A moment hierarchy for spins 1/2 on a ring of 10 with a dangling site on each vertex

All 20 sites have spin s = 1/2. H = Σ J Sᵢ·Sⱼ over 20 bonds:
J = 1 on the path 1–2–…–10, 1–10, 1–11, 2–12, 3–13, 4–14, 5–15, 6–16, 7–17, 8–18, 9–19, 10–20
It has 1,048,576 states and 20 site symmetries. Enclose its ground-state energy E₀.

Bounds are rounded outwards (lower ones down, upper ones up). Gaps and percentages come from the printed bounds.

Luttinger–Tisza. As a matrix, J + diag(μ) ⪰ 0 for μ = 3 on {1…10} and 1 on {11…20}. Then H + ½Σ μSᵢ² is a sum of squares, and E₀ ≥ −½Σ μ s(s+1) = −½(10×3×0.75 + 10×1×0.75) ≥ −15.0000. With s² instead, unentangled states have ⟨H⟩ ≥ −5.0000.

Or split H into solvable pieces and their symmetry images, and add up the minima. S(A) sums the spins on the sites A:
  0.5 S₁·S(2,11) ≥ −0.5×(1/2)×(1 + 1) = −0.5 [20 images]
Pairs in several pieces get their full J: 2×0.5 = 1 on 1–2, 1–11 (and pairs equivalent by symmetry). So E₀ ≥ −20×0.5 = −10. Luttinger–Tisza's optimum would make 0.5 S₁·S(2,11) ≈ −0.75, below its minimum.

Singlets on 1–11, 2–12, 3–13, 4–14, 5–15, 6–16, 7–17, 8–18, 9–19, 10–20 give E₀ ≤ −10×0.75 = −7.5.

Matrix-product states of spin 0 keeping 10, 30 and 100 multiplets (1 s) certify E₀ ≤ −8.5942, −8.5949 and −8.5949. From below, minimize ⟨H⟩ over moments that obey ⟨O†O⟩ ≥ 0 for O in a growing span of operators, and two commutator conditions that any ground state meets. Quadratics are Sᵢ·Sⱼ, Sᵢ×Sⱼ and the symmetric traceless tensors SᵢᵃSⱼᵇ. Gaps are relative to the best trial energy, −8.5949:
  the identity and the 20 spins, which is Luttinger–Tisza with the best μ (16 moments, <0.1 s): E₀ ≥ −15.0000, gap 75%
  + quadratics on the 20 bonds (55 moments, <0.1 s): E₀ ≥ −8.6739, gap 0.92%
  + quadratics on 50 pairs within distance 2 (188 moments, 0.2 s): E₀ ≥ −8.6563, gap 0.71%
  + quadratics on all 190 pairs (817 moments, 4 s): E₀ ≥ −8.6188, gap 0.28%
  + ⟨[H, Sᵢ·Sⱼ×Sₖ]⟩ = 0 (817 moments, 4 s): E₀ ≥ −8.6130, gap 0.21%
  + ⟨[O†, [H, O]]⟩ ≥ 0 (817 moments, 9 s): E₀ ≥ −8.6065, gap 0.13%
  + Sᵢ(Sⱼ·Sₖ) and Sᵢ·Sⱼ×Sₖ on connected sites (1070 moments, 10 s): E₀ ≥ −8.5961, gap 0.014%
So −0.42981 ≤ E₀/20 ≤ −0.42974. Entanglement gains at least −5 + 8.5949 = 3.5949, and the enclosure's width, 0.0012, is 0.033% of that.

The quadratics gain 6.3812 in reaching −8.6188. That bound falls to −8.6398 (under 1% of the gain lost) without Sᵢ·Sⱼ, falls to −8.6281 (under 1% of the gain lost) without Sᵢ×Sⱼ and falls to −8.6221 (under 1% of the gain lost) without the tensors.

Uncertified mean ⟨Sᵢ·Sⱼ⟩ in the last relaxation (trial state in brackets), for 115 of the 190 pairs:
  distance 1: −0.223 (−0.222) on 10 pairs like 1–2, −0.636 (−0.637) on 10 pairs like 1–11
  distance 2: 0.070 (0.068) on 10 pairs like 1–3, 0.169 (0.168) on 20 pairs like 1–12
  distance 3: −0.032 (−0.029) on 10 pairs like 1–4, −0.073 (−0.071) on 20 pairs like 1–13, −0.222 (−0.222) on 10 pairs like 11–12
  distance 4: 0.017 (0.015) on 10 pairs like 1–5
  distance 5: −0.013 (−0.011) on 5 pairs like 1–6
  distance 6: 0.015 (0.012) on 10 pairs like 1–16
The pieces' gap of 16% arises as the trial state's unrounded correlations give 0.5 S₁·S(2,11) ≈ −0.43 against −0.5.

With ⟨H⟩ at most the trial energy, quadratics and commutators certify that in any ground state ⟨Sᵢ·Sⱼ⟩, averaged over the 10 pairs like 1–2, is in [−0.235, −0.215], out of [−0.75, 0.25]. Likewise S(S+1) ≤ 0.3, so the total spin is 0. As no loop is frustrated, Lieb–Mattis agrees.